Local energies for the quantum dimer model on a graph of ten sites and 16 bonds

The bonds ⟨ij⟩ are 1–2, 1–3, 2–3, 2–4, 3–4, 3–5, 3–6, 4–6, 4–7, 5–6, 5–8, 5–9, 6–7, 6–9, 7–10, 8–9. The states are the coverings of all sites by disjoint bonds. Each way of re-pairing two dimers has amplitude −t, and adds v to the energy of the covering that allows it. Enclose the lowest eigenvalue E₀ for
  (a) t = 3; v = 2
  (b) t = 1; v = 2
  (c) t = 1; v = −2

Bounds are rounded outwards (lower ones down, upper ones up). Percentages come from the rounded numbers as printed.

(a) No off-diagonal element is positive, so by Perron–Frobenius some ground state is nonnegative and has every symmetry. The amplitudes are ψ₁ on [1–2 3–4 5–6 7–10 8–9], ψ₂ on [1–2 3–4 5–8 6–9 7–10], ψ₃ on [1–2 3–5 4–6 7–10 8–9], ψ₄ on [1–3 2–4 5–6 7–10 8–9], ψ₅ on [1–3 2–4 5–8 6–9 7–10]. On the amplitudes, H acts as
  (Hψ)₁ = 6ψ₁ − 3ψ₂ − 3ψ₃ − 3ψ₄
  (Hψ)₂ = −3ψ₁ + 4ψ₂ − 3ψ₅
  (Hψ)₃ = −3ψ₁ + 2ψ₃
  (Hψ)₄ = −3ψ₁ + 4ψ₄ − 3ψ₅
  (Hψ)₅ = −3ψ₂ − 3ψ₄ + 4ψ₅
The row sums are −3, −2, −1, −2, −2, so E₀ ≥ −3 (Gershgorin).

For any positive ψ, the lowest level is a weighted average of the entry-by-entry ratios Hψ/ψ, as the overlap of ψ with that nonnegative ground state shows. So the least ratio is a lower bound (Barta), while ⟨H⟩ is an upper bound. ψ = (4, 4, 3, 4, 4) gives Hψ = (−9, −8, −6, −8, −8), with ratios −2.25, −2, −2, −2, −2. The least gives E₀ ≥ −9/4 = −2.25, and ⟨H⟩ = (−36 − 32 − 18 − 32 − 32)/(16 + 16 + 9 + 16 + 16) = −150/73 ≤ −2.0547.

ψ = (20, 19, 15, 19, 19) gives Hψ = (−39, −41, −30, −41, −38), with ratios of about −1.95, −2.16, −2, −2.16, −2. The least gives E₀ ≥ −41/19 ≥ −2.1579, and ⟨H⟩ = (−780 − 779 − 450 − 779 − 722)/(400 + 361 + 225 + 361 + 361) = −1755/854 ≤ −2.0550.

ψ = (90, 87, 67, 87, 86) gives Hψ = (−183, −180, −136, −180, −178), with ratios of about −2.03, −2.07, −2.03, −2.07, −2.07. The least gives E₀ ≥ −89/43 ≥ −2.0698, and ⟨H⟩ = (−16470 − 15660 − 9112 − 15660 − 15308)/(8100 + 7569 + 4489 + 7569 + 7396) ≤ −2.0559.

Hence −2.0698 ≤ E₀ ≤ −2.0559, a gap of 0.34% of the trial energy's depth below the best unsymmetrized configuration (at 2). Numerically (uncertified) E₀ ≈ −2.0560, so the lower bound has over 99% of the slack.

(b) Now
  (Hψ)₁ = 6ψ₁ − ψ₂ − ψ₃ − ψ₄
  (Hψ)₂ = −ψ₁ + 4ψ₂ − ψ₅
  (Hψ)₃ = −ψ₁ + 2ψ₃
  (Hψ)₄ = −ψ₁ + 4ψ₄ − ψ₅
  (Hψ)₅ = −ψ₂ − ψ₄ + 4ψ₅
The row sums are 3, 2, 1, 2, 2, so E₀ ≥ 1.

ψ = (1, 1, 2, 1, 1) gives Hψ = (2, 2, 3, 2, 2), with ratios 2, 2, 1.5, 2, 2. The least gives E₀ ≥ 3/2 = 1.5, and ⟨H⟩ = (2 + 2 + 6 + 2 + 2)/(1 + 1 + 4 + 1 + 1) = 7/4 = 1.75.

ψ = (4, 3, 11, 3, 3) gives Hψ = (7, 5, 18, 5, 6), with ratios of about 1.75, 1.67, 1.64, 1.67, 2. The least gives E₀ ≥ 18/11 ≥ 1.6363, and ⟨H⟩ = (28 + 15 + 198 + 15 + 18)/(16 + 9 + 121 + 9 + 9) = 137/82 ≤ 1.6708.

ψ = (22, 15, 65, 15, 13) gives Hψ = (37, 25, 108, 25, 22), with ratios of about 1.68, 1.67, 1.66, 1.67, 1.69. The least gives E₀ ≥ 108/65 ≥ 1.6615, and ⟨H⟩ = (814 + 375 + 7020 + 375 + 286)/(484 + 225 + 4225 + 225 + 169) = 4435/2664 ≤ 1.6648.

Hence 1.6615 ≤ E₀ ≤ 1.6648, a gap of 0.98% of the trial energy's depth below the best unsymmetrized configuration (at 2). Numerically E₀ ≈ 1.66475, so the lower bound has 98% of the slack.

(c) Now
  (Hψ)₁ = −6ψ₁ − ψ₂ − ψ₃ − ψ₄
  (Hψ)₂ = −ψ₁ − 4ψ₂ − ψ₅
  (Hψ)₃ = −ψ₁ − 2ψ₃
  (Hψ)₄ = −ψ₁ − 4ψ₄ − ψ₅
  (Hψ)₅ = −ψ₂ − ψ₄ − 4ψ₅
The row sums are −9, −6, −3, −6, −6, so E₀ ≥ −9.

ψ = (4, 2, 1, 2, 2) gives Hψ = (−29, −14, −6, −14, −12), with ratios −7.25, −7, −6, −7, −6. The least gives E₀ ≥ −29/4 = −7.25, and ⟨H⟩ = (−116 − 28 − 6 − 28 − 24)/(16 + 4 + 1 + 4 + 4) = −202/29 ≤ −6.9655.

ψ = (14, 6, 3, 6, 4) gives Hψ = (−99, −42, −20, −42, −28), with ratios of about −7.07, −7, −6.67, −7, −7. The least gives E₀ ≥ −99/14 ≥ −7.0715, and ⟨H⟩ = (−1386 − 252 − 60 − 252 − 112)/(196 + 36 + 9 + 36 + 16) = −2062/293 ≤ −7.0375.

ψ = (90, 38, 18, 38, 25) gives Hψ = (−634, −267, −126, −267, −176), with ratios of about −7.04, −7.03, −7, −7.03, −7.04. The least gives E₀ ≥ −317/45 ≥ −7.0445, and ⟨H⟩ = (−57060 − 10146 − 2268 − 10146 − 4400)/(8100 + 1444 + 324 + 1444 + 625) ≤ −7.0386.

Hence −7.0445 ≤ E₀ ≤ −7.0386, a gap of 0.57% of the trial energy's depth below the best unsymmetrized configuration (at −6). Numerically E₀ ≈ −7.03864, so the lower bound has over 99% of the slack.